A two-dimensional donor in a disc with a magnetic field and a Neumann wall: Temple and Lehmann bounds

In effective atomic units, H = ½(−i∇ + A)² − 1/r acts in the 2D continuum region r < 4, with ∂ψ/∂r = 0 at r = 4. The vector potential A_φ = 0.05r describes a uniform field B = 0.1. States go as e^(imφ). Enclose E, the lowest level with m = −1. Levels are counted within that sector.

Bounds, including intermediate ones, are rounded outwards (lower ones down, upper ones up). Gaps and percentages come from the printed numbers.

If E < ρ ≤ E₂, the second level, then (H − E)(H − ρ) ≥ 0. That gives Temple's E ≥ ⟨H⟩ − variance/(ρ − ⟨H⟩) whenever ⟨H⟩ < ρ. Here ½(m/r + A_φ)² = 0.5/r² − 0.05 + 0.00125r². A polynomial with one node whose local energy Hψ/ψ is proved to exceed 0.22 shows that E₂ does too. Take ρ = 0.22.

Put r = 4x and write the radial function as r f(x). On 0 < x < 1,
  Hf = [−25x f″ − 75f′ − (200 + 40x − 16x³)f]/(800x).
The measure is x³ dx, and f needs f′(1) = −f(1). The first three basis functions are
  f₁ = 2 − x,  Hf₁ = −(13/32)/x + 3/20 + (1/20)x + (1/25)x² − (1/50)x³
  f₂ = 3x − 2x²,  Hf₂ = −(9/32)/x − 1/4 + (7/20)x + (1/10)x² + (3/50)x³ − (1/25)x⁴
  f₃ = 4x² − 3x³,  Hf₃ = −1 + (13/32)x + (11/20)x² + (3/20)x³ + (2/25)x⁴ − (3/50)x⁵
i, j | ⟨fᵢ, fⱼ⟩ | ⟨fᵢ, Hfⱼ⟩ | ⟨Hfᵢ, Hfⱼ⟩
1, 1 | 11/30 | −7271/67200 | 15529163/403200000
1, 2 | 67/210 | −17617/201600 | ≈0.0326337367
2, 2 | 2/7 | −22987/336000 | ≈0.0284481279
1, 3 | 47/168 | −36571/504000 | ≈0.0277119750
2, 3 | 43/168 | −101467/1848000 | ≈0.0254423033
3, 3 | 7/30 | −307501/7392000 | ≈0.0254999167

Alone, f₁ has ⟨H⟩ = −661/2240 ≈ −0.2951 and variance 0.01796. Subtracting 0.01796/0.5151 ≈ 0.0349 gives E ≥ −0.3300.
The 2×2 secular equation ε² + 0.0803228ε − 0.0787664 ≈ 0 has roots −0.32367 and 0.24336 (rounded up), so E ≤ −0.32367. Lehmann's vector, which maximizes the Temple bound, is near
  f = 2f₁ + f₂ = 4 + x − 2x²,
  Hf = −(35/32)/x + 1/20 + (9/20)x + (9/50)x² + (1/50)x³ − (1/25)x⁴,
with ⟨H⟩ ≈ −0.28091 and variance 0.02445. Subtracting 0.02445/0.5009 ≈ 0.04881 gives E ≥ −0.3298.
The 3×3 secular equation ε³ − 1.45377ε² − 0.237888ε + 0.112342 ≈ 0 has roots −0.32672, 0.22040 and 1.5601 (rounded up), so E ≤ −0.32672. Lehmann's vector is near
  f = 7f₁ − 10f₂ + 3f₃ = 14 − 37x + 32x² − 9x³,
  Hf = −(1/32)/x + 11/20 − (309/160)x + (93/100)x² − (29/100)x³ + (16/25)x⁴ − (9/50)x⁵,
with ⟨H⟩ ≈ −0.1008 and variance 0.07269. Subtracting 0.07269/0.3208 ≈ 0.2266 gives E ≥ −0.328.

More polynomials close the gap, which is given relative to Δ = E₂ − E ≈ 0.547:
functions | Ritz upper | Temple with Ritz's vector | Lehmann lower | gap/Δ | seconds
1 | −0.295 | −0.330 | −0.330 | 0.064 | 0.002
2 | −0.3236 | −0.3368 | −0.3298 | 0.011 | 0.003
3 | −0.32672 | −0.32865 | −0.32738 | 0.0012 | 0.004
4 | −0.326920 | −0.327027 | −0.326962 | 7.7e-5 | 0.005
6 | −0.326926155 | −0.326926241 | −0.326926219 | 1.2e-7 | 0.009
8 | −0.326926157162 | −0.326926157183 | −0.326926157176 | 2.6e-11 | 0.02

At ρ = 0.22, raising the lower bound from −0.32738 to −0.326926157176 closes 69% of the 3-function gap.

The sector's lowest level of H + g/r is concave in g, with slope ⟨1/r⟩. Local-energy bounds put it above −0.2823 at g = 0.1, above −0.3737 at g = −0.1 and below −0.3269 at g = 0. The two chords give 0.446 ≤ ⟨1/r⟩ ≤ 0.468.